Ising network of five spins with a uniform cavity mode

With Pauli matrices X, Y, Z, and no cut-off on the quanta, whose energy is the unit,
H = h + a†a + gV(a + a†), g = 0.4,
h = X₁ + X₂ + X₃ + X₄ + X₅ − 0.25(Z₁Z₂ + Z₁Z₅ + Z₂Z₃ + Z₂Z₄ + Z₂Z₅ + Z₃Z₄ + Z₃Z₅ + Z₄Z₅),
V = Z₁ + Z₂ + Z₃ + Z₄ + Z₅.
Enclose the lowest energy E.

Bounds are rounded outwards (lower ones down, upper ones up). Gaps come from the printed numbers.

h has the lowest level −5.163. With |A|² = A†A, dropping |a + gV|² leaves h − 0.16V² ≥ −7.344, where
V² = 5 + 2(Z₁Z₂ + Z₁Z₃ + Z₁Z₄ + Z₁Z₅ + Z₂Z₃ + Z₂Z₄ + Z₂Z₅ + Z₃Z₄ + Z₃Z₅ + Z₄Z₅).
The bound ignores the commutators
C = [h, V] = −2i(Y₁ + Y₂ + Y₃ + Y₄ + Y₅),
D = [V, C] = −4(X₁ + X₂ + X₃ + X₄ + X₅),
C†C = 20 + 8(Y₁Y₂ + Y₁Y₃ + Y₁Y₄ + Y₁Y₅ + Y₂Y₃ + Y₂Y₄ + Y₂Y₅ + Y₃Y₄ + Y₃Y₅ + Y₄Y₅).

Eigenstates have ⟨[H, Va]⟩ = ⟨(C − V)a − gV²⟩ = 0. Adding cg times this and its adjoint turns the square into |a + g(1 − c)V − gcC|², and leaves h − g²[(1 + c²)V² − c(1 − c)D + c²C†C]. Its lowest level, a lower bound on E for any c, is at least −7.294 at c = 0.03, −7.268 at 0.05, −7.230 at 0.1, −7.230 at 0.15 and −7.272 at 0.2 (near the best of eleven values tried, 10 ms in all). For c = 0.1 the operator is
h − 0.1616V² + 0.0144D − 0.0016C†C = −0.84 + 0.9424(X₁ + X₂ + X₃ + X₄ + X₅) − 0.0128(Y₁Y₂ + Y₁Y₃ + Y₁Y₄ + Y₁Y₅ + Y₂Y₃ + Y₂Y₄ + Y₂Y₅ + Y₃Y₄ + Y₃Y₅ + Y₄Y₅) − 0.5732(Z₁Z₂ + Z₁Z₅ + Z₂Z₃ + Z₂Z₄ + Z₂Z₅ + Z₃Z₄ + Z₃Z₅ + Z₄Z₅) − 0.3232(Z₁Z₃ + Z₁Z₄).

The adiabatic bound works with the coordinate q = (a + a†)/2 instead. The zero-point energy of an oscillator of frequency κ gives a†a ≥ (1 − κ²)q² − (1 − κ)/2, and what is left can be minimized at each q. The lowest level of h + 0.8qV is concave in q, so it lies above its chords, and its slope is at most 4 in size. At q = 0, ±0.4, …, ±2.4 it is at least −5.164, −5.743, −6.868, −8.174, −9.57, −11.019, −12.502. With κ = 0.1 the worst piece is −3.774 − 3.6225q + 0.99q² − 0.45, at q ≈ 1.830, so E ≥ −7.538. A finer and wider grid gives −7.532 at κ = 0.1, and a coherent state at q = 1.8 gives E ≤ −7.048.

Ritz gives −5.738 with 1 quantum, −6.159 with 2, −6.714 with 4, −7.053 with 8 and −7.0798561 with 16. From below, E ≥ x if every 32×32 pivot Fₙ = h + n − x − (n + 1)g²VFₙ₊₁⁻¹V is positive, where a completed square shows Fₙ ≥ n/2 for large n. With that and Ritz at 31 quanta, E is in [−7.0798581, −7.0798580] (80 ms). Relative to the shift from h's level (≈ 1.92) the gaps are 14% (square), 7.8% (commutator) and 24% (adiabatic).

uncertified means | h | V² | D | C†C
lowest level at c = 0 | −4.32 | 18.91 | 11.63 | 9.48
at c = 0.1 | −4.17 | 19.81 | 10.68 | 10.76
Ritz state, with ⟨a†a⟩ ≈ 3.2 | −3.80 | 21.14 | 8.70 | 19.13

As g varies, with the lower bounds on the left:
g | square | commutator (c) | adiabatic (κ) | E | coherent state
0.1 | −5.249 | −5.226 (0.25) | −5.240 (0.85) | [−5.205, −5.204] | −5.163
0.2 | −5.541 | −5.454 (0.25) | −5.511 (0.45) | [−5.361, −5.360] | −5.173
0.3 | −6.167 | −6.028 (0.2) | −6.201 (0.15) | [−5.842, −5.841] | −5.741
0.4 | −7.344 | −7.230 (0.1) | −7.532 (0.1) | [−7.080, −7.079] | −7.048
0.6 | −11.702 | −11.643 (0.05) | −12.066 (0.05) | [−11.580, −11.579] | −11.567
0.8 | −18.427 | −18.390 (0.03) | −18.848 (0) | [−18.352, −18.351] | −18.345